Is there a gap in a four-state chain with the moves 02 ↔ 20 and 13 ↔ 32?

Each site of an infinite chain has the states |0⟩, |1⟩, |2⟩, |3⟩, and H = Σhᵢ, where hᵢ acts on 2 consecutive sites as P₁ + P₂ + P₃, with orthogonal projectors on
P₁: 2|02⟩ + |20⟩
P₂: |13⟩ − |32⟩
P₃: |23⟩
Bound Δ, the infimum of the positive spectrum over all finite defects and domain walls between zero-energy states.

All bounds are rounded outwards (lower ones down, upper ones up).

The moves conserve the counts N(1) + N(2) and N(3). Up to period 3, the repeating patterns on which no term acts are 0, 1, 2, 3, 01, 03, 12, 001, 003, 011, 031, 033, 112 and 122.

On 3 sites, h₁+h₂ splits the strings on which it acts into connected classes:
002 020 200 (and 1 more with this spectrum): [[4,2,0], [2,5,2], [0,2,1]]/5, eigenvalues 0, 3/5, 7/5
013 032 (and 4 more with this spectrum): [[1,−1], [−1,1]]/2, eigenvalues 0, 1
023 203: [[9,2], [2,1]]/5, characteristic polynomial 5x² − 10x + 1, eigenvalues (5 − 2√5)/5, (5 + 2√5)/5
113 132 322: [[1,−1,0], [−1,2,−1], [0,−1,1]]/2, eigenvalues 0, 1/2, 3/2
123 (and 4 more with this spectrum): 1
130 302 320: [[5,0,−5], [0,8,4], [−5,4,7]]/10, characteristic polynomial x(10x² − 20x + 9), eigenvalues 0, (10 − √10)/10, (10 + √10)/10
133 323 (and 1 more with this spectrum): [[1,−1], [−1,3]]/2, characteristic polynomial 2x² − 4x + 1, eigenvalues (2 − √2)/2, (2 + √2)/2

Lower bounds. Let εₘ be the least nonzero level of m consecutive terms with open ends. Terms more than 1 apart commute, so their products are ≥ 0, and ‖h‖ ≤ 1. Squaring the block and adding its translates, as Knabe did, then gives Δ ≥ (mεₘ − 1)/(m − 1), which no length below makes positive. A semidefinite program also looks for a γ for which H² − γH splits into positive m-term pieces and positive distant products, so Δ ≥ γ.
m | largest matrix | εₘ ≥ | in the class of | unknowns in the program | γ | seconds
2 | 3 | 0.1055 | 023 | 3 | fails (≈ −0.41) | 0.03
3 | 6 | 0.0202 | 0023 | 31 | fails (≈ −0.072) | 0.09
4 | 10 | 0.00460 | 00023 | 221 | fails (≈ −0.019) | 0.3
5 | 20 | 0.00111 | 000023 | – | not run | 0.4

Upper bounds. H maps a finite defect in such patterns only to other shapes and positions of it, and any positive level among these is at least Δ (z is the Bloch phase per step, tried at ±1). A search of hundreds of defects for low levels gave these examples:
- …000 1 333… and …000 32 333… form a closed class, which stays in place. On it 2H = [[1,−1], [−1,3]]. Here the lowest level is (2 − √2)/2 ≤ 0.2929.
- …000 2 000… only hops, in steps of 1. On it 5H = 5 + 2z + 2z⁻¹. At z = −1 this is 1/5.
- …111 3 222… only hops, in steps of 1. On it 2H = 2 − z − z⁻¹. Its rank is 0 at z = 1 but 1 at z = −1. So a band rises continuously from zero, as about 0.50 times the squared change in wave number.

Hence Δ = 0, and no block of any length could give a positive bound.